The fourth gap of the optical superlattice 2.5 cos 2x − 1.5 cos 4x + 2 cos 6x

An atom on the infinite line has H = −d²/dx² + V with V = 2.5 cos 2x − 1.5 cos 4x + 2 cos 6x, of period π, in recoil units. Bound the gap between bands 4 and 5.

Bounds are rounded outwards (lower ones down, upper ones up). Percentages, and bounds on the gap for this V, come from the printed numbers.

V is even, so by Floquet theory gap n lies between the levels aₙ and bₙ that grow out of cos nx and sin nx. Here they are a₄ and b₄, of period π. Adding the amplitudes gives V ≥ v = −6.

a₄ is the third level among 1, cos 2x, cos 4x, …, where
V × 1 = 2.5 cos 2x − 1.5 cos 4x + 2 cos 6x
V cos 2x = 1.25 − 0.75 cos 2x + 2.25 cos 4x − 0.75 cos 6x + cos 8x
V cos 4x = −0.75 + 2.25 cos 2x + 1.25 cos 6x − 0.75 cos 8x + cos 10x
V cos 6x = 1 − 0.75 cos 2x + 1.25 cos 4x + 1.25 cos 8x − 0.75 cos 10x + cos 12x
Twice the mean of f(H − E)g, for f and g up to cos 6x, is the matrix

  [−2E, 2.5, −1.5, 2]
  [2.5, 3.25 − E, 2.25, −0.75]
  [−1.5, 2.25, 16 − E, 1.25]
  [2, −0.75, 1.25, 36 − E]

At E = 16.365 its pivots in Gaussian elimination (exact in sign) are −32.7, −12.9, 0.0566 and −0.0616. As three are negative, min–max gives a₄ < 16.365. On the omitted waves H − E ≥ q² + v − E, where q ≥ 8 is the wave number. So the Schur complement is at least the matrix minus Σ uuᵀ/(q² + v − E), with u each wave's column of couplings. For the lower bound take E = 16.341:

omitted | u | denominator
cos 8x | (0, 1, −0.75, 1.25) | 64 − 6 − 16.341 = 41.659
cos 10x | (0, 0, 1, −0.75) | 100 − 6 − 16.341 = 77.659
cos 12x | (0, 0, 0, 1) | 144 − 6 − 16.341 = 121.659

The entries that change are
(2, 2): −13.091 − 1/41.659 ≈ −13.115004
(2, 3): 2.25 + 0.75/41.659 ≈ 2.268003
(2, 4): −0.75 − 1.25/41.659 ≈ −0.780006
(3, 3): −0.341 − 0.5625/41.659 − 1/77.659 ≈ −0.367379
(3, 4): 1.25 + 0.9375/41.659 + 0.75/77.659 ≈ 1.282162
(4, 4): 19.659 − 1.5625/41.659 − 0.5625/77.659 − 1/121.659 ≈ 19.606030

The pivots become −32.7, −12.9, 0.0602 and 0.180. As only two are negative, a₄ ≥ 16.341.

b₄ is the second level among sin 2x, sin 4x, sin 6x, …, where
V sin 2x = 0.75 sin 2x + 0.25 sin 4x − 0.75 sin 6x + sin 8x
V sin 4x = 0.25 sin 2x + 1.25 sin 6x − 0.75 sin 8x + sin 10x
V sin 6x = −0.75 sin 2x + 1.25 sin 4x + 1.25 sin 8x − 0.75 sin 10x + sin 12x
V sin 8x = sin 2x − 0.75 sin 4x + 1.25 sin 6x + 1.25 sin 10x − 0.75 sin 12x + sin 14x
Up to sin 8x the matrix is

  [4.75 − E, 0.25, −0.75, 1]
  [0.25, 16 − E, 1.25, −0.75]
  [−0.75, 1.25, 36 − E, 1.25]
  [1, −0.75, 1.25, 64 − E]

At E = 15.917 its pivots are −11.2, 0.0886, 2.97 and −0.908. As two are negative, b₄ < 15.917. For the lower bound take E = 15.902:

omitted | u | denominator
sin 10x | (0, 1, −0.75, 1.25) | 100 − 6 − 15.902 = 78.098
sin 12x | (0, 0, 1, −0.75) | 144 − 6 − 15.902 = 122.098
sin 14x | (0, 0, 0, 1) | 196 − 6 − 15.902 = 174.098

The entries that change are
(2, 2): 0.098 − 1/78.098 ≈ 0.0851956
(2, 3): 1.25 + 0.75/78.098 ≈ 1.2596033
(2, 4): −0.75 − 1.25/78.098 ≈ −0.7660055
(3, 3): 20.098 − 0.5625/78.098 − 1/122.098 ≈ 20.0826074
(3, 4): 1.25 + 0.9375/78.098 + 0.75/122.098 ≈ 1.2681468
(4, 4): 48.098 − 1.5625/78.098 − 0.5625/122.098 − 1/174.098 ≈ 48.0676422

The pivots become −11.2, 0.0908, 3.12 and 0.609. As only one is negative, b₄ ≥ 15.902.

So 0.424 ≤ a₄ − b₄ ≤ 0.463. With other numbers of waves in each sector:

waves | b₄ | a₄ | uncertainty/gap | time
3 | [15.900, 15.931] | [16.320, 16.420] | 30% | 3 ms
4 | [15.902, 15.917] | [16.341, 16.365] | 8.9% | 2 ms
5 | [15.903189, 15.903263] | [16.342, 16.357] | 3.4% | 2 ms
6 | [15.9031927, 15.9031978] | [16.343278, 16.343335] | 0.014% | 3 ms
7 | [15.90319286, 15.90319364] | [16.3432807, 16.3432848] | 0.0011% | 2 ms
8 | [15.90319288, 15.90319289] | [16.34328082, 16.34328157] | 0.00017% | 2 ms

The gap therefore lies in [0.44008793, 0.44008869].

Perturbatively, a₄ − b₄ is about twice the amplitude for scattering from wave number −4 to 4. Keeping only forward steps:
−4 → −2 → 0 → 2 → 4: 1.25×1.25×1.25×1.25/(12×16×12) ≈ 0.00106
−4 → −2 → 0 → 4: 1.25×1.25×(−0.75)/(12×16) ≈ −0.00610
−4 → −2 → 2 → 4: 1.25×(−0.75)×1.25/(12×12) ≈ −0.00814
−4 → −2 → 4: 1.25×1/12 ≈ 0.104
−4 → 0 → 2 → 4: (−0.75)×1.25×1.25/(16×12) ≈ −0.00610
−4 → 0 → 4: (−0.75)×(−0.75)/16 ≈ 0.0352
−4 → 2 → 4: 1×1.25/12 ≈ 0.104
Twice their sum is about 0.448, which is 1.02 times the true value.

Changing one amplitude:

amplitude of cos 6x | a₄ − b₄
−2 | [−0.385, −0.384]
0 | [0.0313, 0.0314]
1 | [0.238, 0.239]
2 | [0.440, 0.441]
4 | [0.813, 0.814]
6 | [1.13, 1.14]

The change of sign proves that gap 4 closes for some amplitude between −2 and 0.